The mean radius and kinetic energy of a quark pair in the Cornell potential, for l = 2

One particle moves in the 3D continuum with H = −½∇² + V, where V = −3/r + r. Its lowest state with angular momentum l = 2 is ψ, with energy E₀. Enclose the mean radius ⟨r⟩ and the kinetic energy ⟨T⟩, using trial functions that are r² exp(−κr) times a polynomial of n terms. Bounds are rounded outwards. Widths are taken from the printed bounds; other table entries, intermediate steps and diagnostics use unrounded values.

The bound τ is rounded up, except where it multiplies another number. The table's energies E and the margin after “within” are rounded up too.

As r is convex in 1/r, it lies above its tangent at r = 2, 4 − 4/r. So V ≥ 4 − 7/r, and the second l = 2 level is at least β = 4 − 7²/32 = 79/32 ≈ 2.468.

Take the radial trial function φ = (1 + 3r)g, with g = r² exp(−7r/3). Averages over the density g²r² are [rᵏ] = (k + 6)!/(720×(14/3)ᵏ). Hφ = hg, with h = −5/r + 293/18 − 43r/6 + 3r². The squared norm is 1 + 9 + 162/7 = 232/7, while [(1 + 3r)h] = −35/9 + 23/18 + 125/2 − 333/7 + 2187/49 = 25115/441 ≈ 56.9501 and [h²] = 490/27 − 10255/81 + 109069/324 − 14219/36 + 5365/14 − 10449/49 + 32805/343 = 915121/9261 ≈ 98.8145. So E ≈ 1.7183, which before rounding leaves the variance σ² ≈ 0.028840. By Temple and Eckart, φ's angle to ψ has tan θ ≤ τ = σ/(β − E) = 0.16982/0.75043 ≈ 0.227.

A small angle alone does not bound an unbounded A. But expanding ⟨ψ|A|φ⟩ about either state shows that their means differ by at most τ(Δ + Δ_ψ), where Δ and Δ_ψ are the standard deviations of A in φ and ψ. For A = r, φ has ⟨A⟩ = 6033/3248 ≈ 1.857 and ⟨A²⟩ = 43893/11368, so Δ = 0.6411. The gap limits ψ's spread: Aψ's excited part has the energy ½⟨A′²⟩, so Δ_ψ² ≤ ⟨A′²⟩/(2(β − E)) ≤ 0.8163². So ⟨A⟩ ≤ 1.857 + 0.2263×(0.6411 + 0.8163) < 2.188. From below, A ≥ 0 is enough (Weinhold): ⟨A⟩ ≥ ⟨ψ|A|φ⟩²/1.857 ≥ (1.857 − 0.2263×0.6411)²/(1.857(1 + τ²)) ≈ 1.501.

Take A = T. For l = 2, the kinetic energy T obeys T/2 − 3/r ≥ −1, so T ≤ 2(H + 1). The error δ = φ − ψ cos θ has ‖δ‖² ≤ τ²/(1 + τ²) = 0.04872 and, by Temple, ⟨δ|H − E₀|δ⟩ = E − E₀ ≤ σ²/(β − E) = 0.03844. So ⟨δ|T|δ⟩ ≤ 2(0.0384 + 0.0487×2.718) ≈ 0.342. In φ, ⟨A⟩ = 1771/1044 ≈ 1.696, and since √⟨A⟩ is a norm, cos θ √⟨A⟩ in ψ is within 0.585 of 1.302. That gives [0.51, 3.75].

Each row takes the round κ with the least τ, in a range set by a numerical estimate of ⟨r⟩, with round coefficients up to n = 2 and Ritz vectors beyond, all evaluated in exact rationals. The times leave out the search:
n | κ | ms | E | σ | τ | ⟨r⟩ in φ | in ψ | ⟨T⟩ in φ | in ψ
1 | 7/4 | 0.3 | 1.78125 | 0.407 | 0.593 | 2.000 | [0.89, 2.96] | 1.531 | [0.00, 9.32]
2 | 7/3 | 0.5 | 1.71833 | 0.170 | 0.227 | 1.857 | [1.50, 2.19] | 1.696 | [0.51, 3.75]
3 | 2 | 1 | 1.70654 | 0.0955 | 0.126 | 1.782 | [1.61, 1.96] | 1.818 | [1.04, 2.86]
4 | 5/2 | 1 | 1.70442 | 0.0329 | 0.0430 | 1.770 | [1.71, 1.83] | 1.834 | [1.54, 2.16]
6 | 5/2 | 3 | 1.70430 | 0.00660 | 0.00864 | 1.770 | [1.759, 1.782] | 1.835 | [1.77, 1.90]
8 | 8/3 | 4 | 1.70430 | 0.000832 | 0.00109 | 1.7696 | [1.7683, 1.7712] | 1.835 | [1.827, 1.843]
12 | 11/3 | 8 | 1.70430 | 5.86×10⁻⁶ | 7.66×10⁻⁶ | 1.769607 | [1.769597, 1.769618] | 1.83492 | [1.83486, 1.83498]

The last intervals are 0.0012% and 0.0065% of their middles wide. Finite differences (uncertified) give ⟨r⟩ = 1.770 and ⟨T⟩ = 1.835, and the rest of the spectrum from 3.1, so β keeps 55% of the gap. The worked φ's true tan θ is 0.092, against 0.23. For ⟨r⟩, the true Δ_ψ is 0.567, against the last row's bound of 0.809.